The two lowest ²D levels of Ar¹⁵⁺, by Lehmann's method

Ar¹⁵⁺ has three electrons around a clamped point nucleus of charge Z = 18. In the continuum, H = Σᵢ(pᵢ²/2 − 18/rᵢ) + Σᵢ<ⱼ 1/rᵢⱼ hartree. The sector ²D has spin 1/2, L = 2 and even parity, with multiplets at E₁ ≤ E₂ ≤ …. Enclose E₁ and E₂.

Bounds and ranges are rounded outwards (lower ends down, upper ends up), with c and η rounded up. Gaps and the last table's ranges come from the printed numbers.

For a large nuclear charge Z, first-order perturbation theory gives:
order as Z → ∞ | configuration | energy | at Z = 18
1 | 1s²3d | −(19/18)Z² + 0.8468Z | −326.76
2 | 1s²4d | −(33/32)Z² + 0.7498Z | −320.63
3 | 1s²5d | −(51/50)Z² + 0.7049Z | −317.79

Lehmann's method needs a proved count of the ²D levels below some ρ. Bazley's inequality 1/r₁₂ ≥ P(P r₁₂ P)⁻¹P gives solvable Hamiltonians below H, where P projects on pairs from a set of hydrogenic and compact Slater-type orbitals. All omitted orbitals of each l are lowered to the first of them (marked ≥) and feel no repulsion, so the lowest state that uses one is infinitely degenerate, and caps every bound.
orbitals | states | cap (core + omitted orbitals) | E₁ ≥ | E₂ ≥ | E₃ ≥
no repulsion | – | – | −342 | −334.125 | −330.48
1s, 3d–5d | 58 | ¹S + ≥6d at −320.272 | −330.215 | −323.962 | −321.075
1s, 3d–5d + 2 compact | 87 | ¹S + ≥6d at −318.224 | −328.168 | −321.915 | −319.028
1s, 3d–6d + 5 compact | 402 | ¹S + ≥7d at −316.604 | −327.711 | −321.454 | −318.548
1s, 3d–6d + 25 compact | 8694 | ¹S + ≥7d at −316.359 | −327.341 | −321.126 | −318.258
1s, 3d–9d + 25 compact | 12898 | ¹S + ≥10d at −314.672 | −327.331 | −321.105 | −318.223

From above, 450 Gaussians exp(−Σ aᵢⱼ rᵢ·rⱼ) times (uₓ + iu_y)(vₓ + iv_y), with u and v linear in the rᵢ, projected on ²D, give E₁ ≤ −327.13523 and E₂ ≤ −320.91026. E₁ and E₂ are at least 6.0 apart; E₂ and E₃ are at least 2.6 apart. So exactly two levels lie below ρ = −318.223.

If (H − x)(H − ρ)/(H + c) is negative on a j-dimensional trial space, with H + c > 0, at least j levels lie between x and ρ. For normalized Ritz vectors ψᵢ with values Uᵢ, the inverse is needed only on Rᵢ = (H − Uᵢ)ψᵢ, and only from above (Goerisch). Split H into kinetic and potential energy, T + V. In this sector H ≥ −327.331, so a dilation gives 0.86T + V ≥ −327.331/0.86. Hence H + c ≥ 0.14(T + 40) for c = 386.3 ≥ 0.14 × 40 + 327.331/0.86. Heat kernels then give a matrix η ≥ ⟨Rᵢ,(T + 40)⁻¹Rⱼ⟩. As (ρ + c)/0.14 ≤ 487, level i loses about 487ηᵢᵢ/(ρ − Uᵢ) while that is well below the spacings. Otherwise a higher vector's loss can drag down the levels beneath it. The proved bounds solve the whole 2×2 problem, in ball arithmetic.
10 Gaussians (0.6 s):
  U₁ = −325.923, ‖R₁‖² = 26800, η₁₁ = 0.729, proved E₁ ≥ −373.6
  U₂ = −319.806, ‖R₂‖² = 28900, η₂₂ = 0.915, proved E₂ ≥ −352.1
30 Gaussians (1.9 s):
  U₁ = −327.075, ‖R₁‖² = 9050, η₁₁ = 0.0559, proved E₁ ≥ −332.04
  U₂ = −320.827, ‖R₂‖² = 9620, η₂₂ = 0.0661, proved E₂ ≥ −329.11
80 Gaussians (5.3 s):
  U₁ = −327.133, ‖R₁‖² = 2770, loss ≈ 487 × 0.00243/8.91 = 0.13, proved E₁ ≥ −327.267
  U₂ = −320.907, ‖R₂‖² = 2680, loss ≈ 487 × 0.00285/2.68 = 0.52, proved E₂ ≥ −321.418
200 Gaussians (23 s):
  U₁ = −327.13518, ‖R₁‖² = 566, loss ≈ 487 × 7.00×10⁻⁵/8.91 = 0.0038, proved E₁ ≥ −327.13901
  U₂ = −320.9102, ‖R₂‖² = 566, loss ≈ 487 × 9.23×10⁻⁵/2.69 = 0.017, proved E₂ ≥ −320.9269
450 Gaussians (91 s):
  U₁ = −327.13523, ‖R₁‖² = 129, loss ≈ 487 × 1.92×10⁻⁵/8.91 = 0.0010, proved E₁ ≥ −327.13628
  U₂ = −320.91026, ‖R₂‖² = 145, loss ≈ 487 × 2.72×10⁻⁵/2.69 = 0.0049, proved E₂ ≥ −320.91519

Lower bounds with 450 Gaussians, and gaps relative to binding energies of about 14.2 and 8.00:
method | E₁ | E₂
comparison Hamiltonian | −327.331 (1.4%) | −321.105 (2.4%)
Lehmann without the weight 1/(H + c) | −375.0 (337%) | −341.6 (259%)
one vector, ρ = the next comparison level | −327.13671 (0.010%) | −320.91519 (0.062%)
one vector, ρ = the bound just proved for the level above | −327.13667 (0.010%) | −320.91519 (0.062%)
both vectors together | −327.13628 (0.0074%) | −320.91519 (0.062%)
For E₁, moving ρ from −321.105 to −318.223 by including the higher vector narrows the gap by a factor of 1.4.

The ²D continuum starts at the lowest ¹S level of Ar¹⁶⁺, which a separate calculation puts in [−312.9073, −312.9071]. The best enclosures follow, with each binding energy also written as 128/ν². The last two columns are the trial states', and uncertified.
i | Eᵢ | Eᵢ − E₁ | binding | ν | ⟨Σrᵢ⟩ | repulsion
1 | [−327.13628, −327.13523] | 0 | [14.2279, 14.2292] | [2.99926, 2.99941] | 0.826 | 14.49
2 | [−320.91519, −320.91026] | [6.2200, 6.2261] | [8.0029, 8.0081] | [3.9979, 3.9993] | 1.48 | 12.93